Choosing moments to bound the energy of a seven-site cluster with 14 bonds in the attractive Hubbard model

The seven sites have one orbital each, and the 14 bonds are 1–2–3–4–5–6, 1–4, 1–5, 1–7, 2–4, 2–5, 2–6, 2–7, 3–7 and 5–7. The Hamiltonian is H = −t Σ hᵢⱼ + U Σ nᵢ↑nᵢ↓, where hᵢⱼ = Σσ (c†ᵢσ cⱼσ + h.c.) hops along a bond. Here t = 1 and U = −6, so energies are in units of t.

E₀ is the lowest energy of this finite lattice model with six electrons. Which of 10 families of constraints raise a lower bound on it most?

Bounds are rounded outwards (lower ones down, upper ones up). Unless stated otherwise, gaps and percentages come from the printed numbers.

The one-electron levels are −4.2672, −0.6695, −0.1614, 0, 1.1052, 1.7478 and 2.2451, so six free electrons close a shell below a gap of 0.1614, at a total of −10.20. With the interaction, the best determinant found gives E₀ ≤ −21.8381, and a Lanczos vector of spin 0 over 1225 determinants gives E₀ ≤ −22.7289. Their difference, 0.8908, serves as the correlation energy.

A ground state makes the matrix ⟨A†B⟩ positive semidefinite for A, B in any list of operators, and has ⟨A†(Σnᵢ − 6)⟩ = 0, so the least ⟨H⟩ under these conditions is a lower bound. The first list has 1, cᵢσ, nᵢ, nᵢ↑nᵢ↓, cᵢ↑cᵢ↓, the spins Sᵢ and their adjoints. Averaging over spin rotations and the symmetry (4↔7) leaves 123 unknown moments, and the bound is −28.1962, which up to rounding is the free value plus U for three pairs. No state has the optimal moments found. They make site 2 empty, single and double with probabilities p₀ = 0.690, p₁ = 0.000 and p₂ = 0.310, for which Cauchy–Schwarz limits √(⟨h₁₂⟩² + ⟨h₂₃⟩² + ⟨h₂₄⟩² + ⟨h₂₅⟩² + ⟨h₂₆⟩² + ⟨h₂₇⟩²) to √(8p₁)(√p₀ + √p₂) = 0.00, yet they have √(0.134² + 1.011² + 0.609² + 0.728² + 1.055² + 0.609²) = 1.85.

At site 3 the equations of motion are
  [c₃↑, H] = −c₂↑ − c₄↑ − c₇↑ − 6n₃↓c₃↑,
  [n₃↓c₃↑, H] = −6n₃↓c₃↑ − (n₃↓c₂↑ − S⁻₃c₂↓ + c†₂↓c₃↑c₃↓) − (n₃↓c₄↑ − S⁻₃c₄↓ + c†₄↓c₃↑c₃↓) − (n₃↓c₇↑ − S⁻₃c₇↓ + c†₇↓c₃↑c₃↓).
They suggest some of these 10 candidates, each taken together with adjoints, spin-rotated images and i ↔ j:
- Hubbard operators: nᵢ↓cᵢ↑ on the 7 sites
- hops: Σσ c†ᵢσ cⱼσ on the 14 bonds
- singlet pairs: cᵢ↑cⱼ↓ − cᵢ↓cⱼ↑ on the 14 bonds
- charge-dressed electrons: nᵢcⱼ↑ on the 14 bonds
- pair-dressed holes: c†ⱼ↓cᵢ↑cᵢ↓ on the 14 bonds
- spin-dressed Hubbard operators: Sᶻᵢ(nⱼ↓ − ½)cⱼ↑ + S⁻ᵢ(nⱼ↑ − ½)cⱼ↓ on the 14 bonds
- distant pair dressings: c†ₖ↓cᵢ↑cᵢ↓ on the 7 pairs i, k two bonds apart
- distant pairs: cᵢσ cₖσ′ on the 7 pairs i, k two bonds apart
- three-site density matrices: ρ ⪰ 0 on the 27 connected triples
- stationarity conditions: ⟨[H, A†B]⟩ = 0, true of any eigenstate, for A and B of the form cᵢ↑ or nᵢ↓cᵢ↑

Each round tries every candidate left. The table gives the share of the remaining gap that it closes, and the best is kept. A row ends when its family is kept. We stop after six rounds. Figures for sets whose bounds aren't printed use unrounded values.

candidate | round 1 | round 2 | round 3 | round 4 | round 5 | round 6
Hubbard operators | 84%
hops | 49% | 0% | 6% | 3% | 1% | 2%
singlet pairs | 1% | 0% | 1% | 0.4% | 0% | 0%
charge-dressed electrons | 16% | 40% | 34%
pair-dressed holes | 0% | 13% | 31% | 62%
spin-dressed Hubbard operators | 21% | 10% | 12% | 16% | 10% | 10%
distant pair dressings | 0% | 15% | 7% | 25% | 26%
distant pairs | 0% | 0% | 0% | 0% | 0% | <0.1%
three-site density matrices | 69% | 54%
stationarity conditions | 0% | 1% | 7% | 5% | 4% | 3%

round | added | moments | largest block | seconds for the kept set | E₀ ≥ | gap/correlation energy
1 | Hubbard operators | 170 | 12 | 0.06 | −23.6084 | 99%
2 | three-site density matrices | 1358 | 12 | 1.7 | −23.1355 | 46%
3 | charge-dressed electrons | 1456 | 31 | 2.2 | −22.9966 | 30%
4 | pair-dressed holes | 1726 | 51 | 3.4 | −22.8297 | 11%
5 | distant pair dressings | 2016 | 62 | 4.7 | −22.8033 | 8.4%
6 | spin-dressed Hubbard operators | 2648 | 82 | 11 | −22.7959 | 7.5%

The distant pair dressings work together with the Hubbard operators: they raise the bound by under 0.001 in round 1, but by 0.134 in round 2. Once the Hubbard operators are in, the gain from three-site density matrices falls from 3.785 to 0.4729. Leaving one family out of the final set multiplies its gap by 9.7 (Hubbard operators), 1.19 (three-site density matrices), 3.3 (charge-dressed electrons), 2.5 (pair-dressed holes), 1.35 (distant pair dressings) and 1.11 (spin-dressed Hubbard operators).

Here are some uncertified moments of the optima found, beside the symmetry-averaged trial state's. Spin correlations are left out where the energy needn't fix them yet.

moment | round 1 | round 2 | round 6 | trial state
⟨n₁⟩ | 0.834 | 0.739 | 0.805 | 0.834
⟨n₂⟩ | 0.580 | 0.482 | 0.451 | 0.435
⟨n₃⟩ | 1.093 | 1.164 | 1.265 | 1.276
⟨n₄⟩ | 0.761 | 0.831 | 0.679 | 0.641
⟨n₅⟩ | 0.704 | 0.613 | 0.576 | 0.549
⟨n₁↑n₁↓⟩ | 0.354 | 0.293 | 0.318 | 0.330
⟨n₂↑n₂↓⟩ | 0.197 | 0.143 | 0.127 | 0.118
⟨n₃↑n₃↓⟩ | 0.489 | 0.528 | 0.573 | 0.580
⟨n₄↑n₄↓⟩ | 0.318 | 0.345 | 0.269 | 0.250
⟨n₅↑n₅↓⟩ | 0.271 | 0.212 | 0.195 | 0.181
⟨h₁₂⟩ | 0.515 | 0.464 | 0.510 | 0.530
⟨h₁₄⟩ | 0.609 | 0.602 | 0.600 | 0.603
⟨h₁₅⟩ | 0.672 | 0.734 | 0.726 | 0.727
⟨h₂₃⟩ | 0.629 | 0.602 | 0.556 | 0.550
⟨h₂₄⟩ | 0.561 | 0.551 | 0.526 | 0.518
⟨S₁·S₂⟩ | – | −0.016 | −0.022 | −0.024
⟨S₁·S₄⟩ | – | −0.029 | −0.027 | −0.028
⟨S₁·S₅⟩ | – | −0.038 | −0.038 | −0.038
⟨S₂·S₃⟩ | – | −0.025 | −0.025 | −0.025

The mean occupations per one-electron orbital, each rounded on its own, are:

level | round 1 | round 2 | round 6 | trial state
−4.2672 | 1.923 | 1.871 | 1.828 | 1.821
−0.6695 | 1.504 | 1.551 | 1.608 | 1.614
−0.1614 | 1.156 | 1.141 | 1.266 | 1.302
0.0000 | 0.773 | 0.861 | 0.636 | 0.577
1.1052 | 0.315 | 0.177 | 0.198 | 0.201
1.7478 | 0.206 | 0.217 | 0.266 | 0.280
2.2451 | 0.123 | 0.181 | 0.198 | 0.204

With the multipliers checked in interval arithmetic, the families kept give −22.7959 ≤ E₀ ≤ −22.7289. For other values of U, here is the bracket with the first list and Hubbard operators, and the share of it that one more family closes.

U | −8 | −2 | 1 | 2 | 4 | 8 | 16
E₀ ≤ | −27.833 | −13.743 | −8.961 | −8.092 | −6.856 | −5.519 | −4.429
E₀ ≥ | −28.787 | −14.129 | −9.271 | −8.677 | −7.888 | −6.993 | −6.032
hops | 0% | 0% | 0% | 0% | 0% | 0.4% | 1%
singlet pairs | 0% | 0% | 0% | 0% | 0.4% | 2% | 2%
charge-dressed electrons | 46% | 31% | 16% | 11% | 14% | 17% | 19%
pair-dressed holes | 14% | 13% | 9% | 5% | 5% | 6% | 6%
spin-dressed Hubbard operators | 8% | 10% | 9% | 8% | 11% | 18% | 28%
distant pair dressings | 12% | 25% | 23% | 14% | 8% | 7% | 6%
distant pairs | 0% | 0% | 0% | 0% | 0% | 0% | 0%
three-site density matrices | 57% | 50% | 46% | 44% | 44% | 52% | 62%
stationarity conditions | 1% | 1% | 0.4% | 0.4% | 1% | 1% | 0.2%